Effective mass along ∇y from the ground state's density, in an orthorhombic lattice with space group Pnn2

In the infinite continuum, H = −∇² + (∇²√ρ)/√ρ has ground state √ρ, where

ρ = 1 + 0.35 C₁ + 0.25 C₂ − 0.25 C₃ + 0.7 C₄
C₁ = cos x cos y
C₂ = cos x cos z
C₃ = cos x sin z
C₄ = sin x sin y sin z

The coordinates are the phases of the reciprocal basis vectors, in which ∇² = ∂x² + 1.5∂y² + 2∂z². For small k along ∇y the lowest band is φ|k|². Bound φ = m/m*, which is also a mean-field condensate's superfluid fraction at this density.

Bounds are rounded outwards (lower ones down, upper ones up). Percentages come from the printed numbers.

For periodic u, the state √ρ exp(iκ(y + u)) has energy κ²J, where J = ⟨ρ|∇(y + u)|²⟩ is a mean over the cell. The best u is exact to order κ², so φ = min J/1.5. Subdividing the cell proves 0.23 ≤ ρ ≤ 1.77, so φ ≥ 0.23. By Cauchy–Schwarz, any conserved current also gives a lower bound. A uniform one gives φ ≥ 1/⟨1/ρ⟩ ≥ 0.84, and straight streamlines (Leggett) the mean of each line's harmonic mean, φ ≥ 0.89. At fixed y, ρ averages to 1, so no u(y) improves on φ ≤ 1.

Any u has a residual r = ∇·ρ∇(y + u), and correcting it would lower J by exactly ⟨r (−∇·ρ∇)⁻¹ r⟩. Replacing ρ there by its extremes puts the minimum between J − R/0.23 and J − R/1.77, where R = ⟨r (−∇²)⁻¹ r⟩. These 15 waves are needed, with −∇²f = tf:

wave | t | mean square
f₁ = cos x sin y | 2.5 | 1/4
f₂ = sin x cos y sin z | 4.5 | 1/8
f₃ = sin y sin z | 3.5 | 1/4
f₄ = sin y cos z | 3.5 | 1/4
f₅ = sin 2x cos y | 5.5 | 1/4
f₆ = sin 2x sin z | 6 | 1/4
f₇ = sin 2y | 6 | 1/2
f₈ = cos 2x sin y sin z | 7.5 | 1/8
f₉ = cos 2x sin y cos z | 7.5 | 1/8
f₁₀ = cos 2x sin 2y | 10 | 1/4
f₁₁ = sin 2x cos 2y sin z | 12 | 1/8
f₁₂ = sin 2x cos y sin 2z | 13.5 | 1/8
f₁₃ = sin 2x cos y cos 2z | 13.5 | 1/8
f₁₄ = sin 2y cos 2z | 14 | 1/4
f₁₅ = cos 2x sin 2y cos 2z | 18 | 1/8

∇y·∇C₁ = −1.5 f₁, ∇y·∇C₂ = 0, ∇y·∇C₃ = 0 and ∇y·∇C₄ = 1.5 f₂. So u = 0 has r = −0.525 f₁ + 1.05 f₂ and R = 0.525²×(1/4)/2.5 + 1.05²×(1/8)/4.5 ≈ 0.05819, giving 0.831 ≤ φ ≤ 0.979, which gains nothing from below. Next vary u in f₁ and f₂.

−∇·(C₁∇f₁) = (3/4) f₇ + (5/4) f₁₀
−∇·(C₂∇f₁) = (3/4) f₄ + (7/4) f₉
−∇·(C₃∇f₁) = (3/4) f₃ + (7/4) f₈
−∇·(C₄∇f₁) = (1/2) f₆ − (5/4) f₁₁
−∇·(C₁∇f₂) = f₆ + (7/4) f₁₁
−∇·(C₂∇f₂) = (15/8) f₁₂
−∇·(C₃∇f₂) = (7/8) f₅ − (15/8) f₁₃
−∇·(C₄∇f₂) = (3/8) f₇ − (5/8) f₁₀ − (7/8) f₁₄ + (9/8) f₁₅

With coefficients c₁ and c₂, J = 1.5 + 0.2625 c₁ − 0.2625 c₂ + 0.625 c₁² + 0.5625 c₂². Near its minimum, u = −0.21 f₁ + 0.23 f₂ has J ≈ 1.44182 and
r = 0.015 f₂ − 0.039375 f₃ + 0.039375 f₄ + 0.0503125 f₅ − 0.007 f₆ − 0.00525 f₇ − 0.091875 f₈ + 0.091875 f₉ + 0.1925 f₁₀ − 0.324625 f₁₁ − 0.1078125 f₁₂ − 0.1078125 f₁₃ + 0.140875 f₁₄ − 0.181125 f₁₅.
Then R ≈ 0.00345 (its largest parts being 32% from f₁₁, 27% from f₁₀ and 10% from f₁₄), so 0.9512 ≤ φ ≤ 0.9600. The best u has the symmetry of ∇y·∇ρ, and all such waves up to a cutoff give:

symmetrized waves in u | J/1.5 ≤ | φ ≥ | φ ≤ | width/(1 − φ) | time
6 with t ≤ 4.5 | 0.9611 | 0.9514 | 0.9599 | 20% | 5 ms
18 with t ≤ 9 | 0.9608 | 0.9521 | 0.9597 | 18% | 0.9 ms
42 with t ≤ 17 | 0.9588 | 0.9573 | 0.9586 | 3.1% | 1 ms
96 with t ≤ 30 | 0.95843 | 0.95817 | 0.95840 | 0.55% | 6 ms
212 with t ≤ 50 | 0.958352 | 0.958330 | 0.958349 | 0.046% | 9 ms
468 with t ≤ 84.5 | 0.9583449 | 0.9583433 | 0.9583447 | 0.0034% | 26 ms

So 1.0434658 ≤ m*/m ≤ 1.0434675. Second order in ρ − 1 gives 1 − 0.05819/1.5, which is provably too high, by about 6.9% of 1 − φ. Along ∇x, φ lies in [0.9606, 0.9607], so that direction is lighter. Along ∇z, φ lies in [0.9480, 0.9481], so that direction is heavier.

Changing the modulation gives:

ρ | second order | certified φ
1 + 0.175 C₁ + 0.125 C₂ − 0.125 C₃ + 0.35 C₄ | 0.9903 | [0.9901, 0.9902]
1 + 0.25 C₂ − 0.25 C₃ + 0.7 C₄ | 0.9796 | [0.9783, 0.9784]
1 + 0.35 C₁ − 0.25 C₃ + 0.7 C₄ | 0.9612 | [0.9586, 0.9587]
1 + 0.35 C₁ + 0.25 C₂ + 0.7 C₄ | 0.9612 | [0.9588, 0.9589]
1 + 0.35 C₁ + 0.25 C₂ − 0.25 C₃ | 0.9816 | [0.9808, 0.9809]